Lower bounds from spin-reflection positivity for an acyclic C₁₂H₁₄ non-Kekulé diradical in the Hubbard model

The molecule is C₁₂H₁₄, with the SMILES [CH2]C(=C)C(=CC=CC=C)C([CH2])=C. Its 12 carbons, numbered in that order, have one π orbital each, and the 11 bonds are 1–2–3, 4–5–6–7–8–9, 10–11, 2–4, 4–10 and 10–12. The Hamiltonian is H = −t Σ hᵢⱼ + U Σ nᵢ↑nᵢ↓, where hᵢⱼ = Σσ (c†ᵢσ cⱼσ + h.c.) hops along a bond. Here t = 1 and U = 1, so energies are in units of t.

E(M) is the lowest energy of this finite lattice model with 12 π electrons and Sᶻ = M, that is, with total spin at least M. We certify these energies and the spin gap.

Bounds are rounded outwards (lower ones down, upper ones up), unless marked ≈. Differences and percentages come from the printed numbers, and errors marked < are rounded up.

Atoms 1, 3, 4, 6, 8, 11 and 12 form one sublattice, against five in the other, and we start from half the difference, M = 1. Exchange particles and holes for the down spins, with a sign on one sublattice. A state becomes a 792×792 matrix W, indexed by the occupations a of seven up electrons and b of seven down holes. H acts as L(W) = TW + WT + D∘W, where T is the spinless hopping, ∘ multiplies entries, and D(a, b) = 7 − a·b. The cross term is minus a Gram matrix.

Replacing a Hermitian W by |W| can't raise that term and changes no other, so some lowest state has W₀ ⪰ 0 (Lieb). If W ≻ 0 and L(W) ⪰ eW, then E(1) tr(W₀W) = tr(W₀L(W)) ≥ e tr(W₀W). This matrix form of Barta's bound needs only 792×792 factorizations for 627,264 amplitudes. The Hückel levels are ±2.196, ±1.702, ±1.414, ±1.076, ±0.352 and 0 (twice). W = 1 has L(W) = 2T, so the lowest seven give e ≈ 2×(−6.740) = −13.480. The best determinant found gives −10.77107 and a converged Lanczos vector −10.97611. Errors below are measured from the latter, as shares of the correlation energy between the two, 0.20504.

The matrix exp(−βT) is a projected spin-density-wave state, and multiplying its entries by exp(−gD), a Gutzwiller factor, keeps it positive. With tr W² = 1 and δ = 10⁻⁷ added to the diagonal, the largest e and the Rayleigh quotient bracket E(1) (a dash is below −100):

β | g = 0 | g = 0.05 | g = 0.1 | g = 0.2 | g = 0.3
0.3 | [−12.2, −5.8] | [−12.2, −5.6] | [−12.3, −5.4] | [−12.3, −5.0] | [−12.4, −4.6]
0.5 | [−11.66, −8.1] | [−11.71, −7.9] | [−11.76, −7.7] | [−11.86, −7.3] | [−11.95, −6.8]
0.7 | [−11.42, −9.3] | [−11.44, −9.2] | [−11.48, −9.0] | [−11.58, −8.7] | [−11.68, −8.3]
1.5 | [–, −10.56] | [−34, −10.59] | [−16.4, −10.60] | [−11.17, −10.55] | [−11.25, −10.40]
3 | [–, −10.71] | [−51, −10.78] | [−27, −10.83] | [−18.5, −10.87] | [−17.3, −10.80]
10 | [–, −10.73] | [–, −10.82] | [−96, −10.882] | [−62, −10.934] | [−62, −10.889]

The best lower bound here, at β = 1.5 and g = 0.2, errs by 95%, and the best upper bound, at β = 10 and g = 0.2, by 21%. The latter state's own lower bound is worse than that of W = 1. Lanczos vectors grown from W = 1 needn't be positive, so δ is tuned for their lower bounds.

steps | least eigenvalue of W | δ | E(1) ≥ | error | E(1) ≤ | error
4 | −0.04 | 0.1 | −12.15 | 573% | −8.465 | >1000%
8 | −0.01 | 0.03 | −11.20 | 109% | −10.619 | 174%
12 | −0.02 | 0.3 | −11.77 | 387% | −10.877 | 48%
16 | −0.007 | 0.1 | −12.07 | 534% | −10.965 | 5.4%
24 | −6×10⁻⁴ | 0.003 | −11.37 | 192% | −10.97595 | 0.078%
32 | −10⁻⁵ | 10⁻⁴ | −11.008 | 16% | −10.97611 | <0.005%

After 78 Lanczos steps, W's eigenvalues begin 0.967, 0.136, 0.107, 0.107 and 0.088, and 71 of the 792 are below 10⁻⁷. With δ = 10⁻⁷ it proves −10.97613 ≤ E(1) ≤ −10.97611, in 6.0 s. Other sectors go the same way.

M | size of W | free electrons | E(M) ≥ | E(M) ≤ | E(M) − E(M − 1)
0 | 924 | −13.480 | −10.9762 | −10.9761 | –
1 | 792 | −13.480 | −10.9762 | −10.9761 | [−0.0001, 0.0001]
2 | 495 | −12.776 | −10.4594 | −10.4593 | [0.5167, 0.5169]
3 | 220 | −10.624 | −8.6844 | −8.6843 | [1.7749, 1.7751]
4 | 66 | −7.796 | −6.3582 | −6.3581 | [2.3261, 2.3263]
5 | 12 | −4.392 | −3.6148 | −3.6147 | [2.7433, 2.7435]
6 | 1 | 0.000 | 0.0000 | 0.0000 | [3.6147, 3.6148]

So E(1) belongs to a triplet, no state lies more than 0.0001 below it, and the lowest state of higher spin is 0.5167 to 0.5169 above it, against 0.704 for free electrons.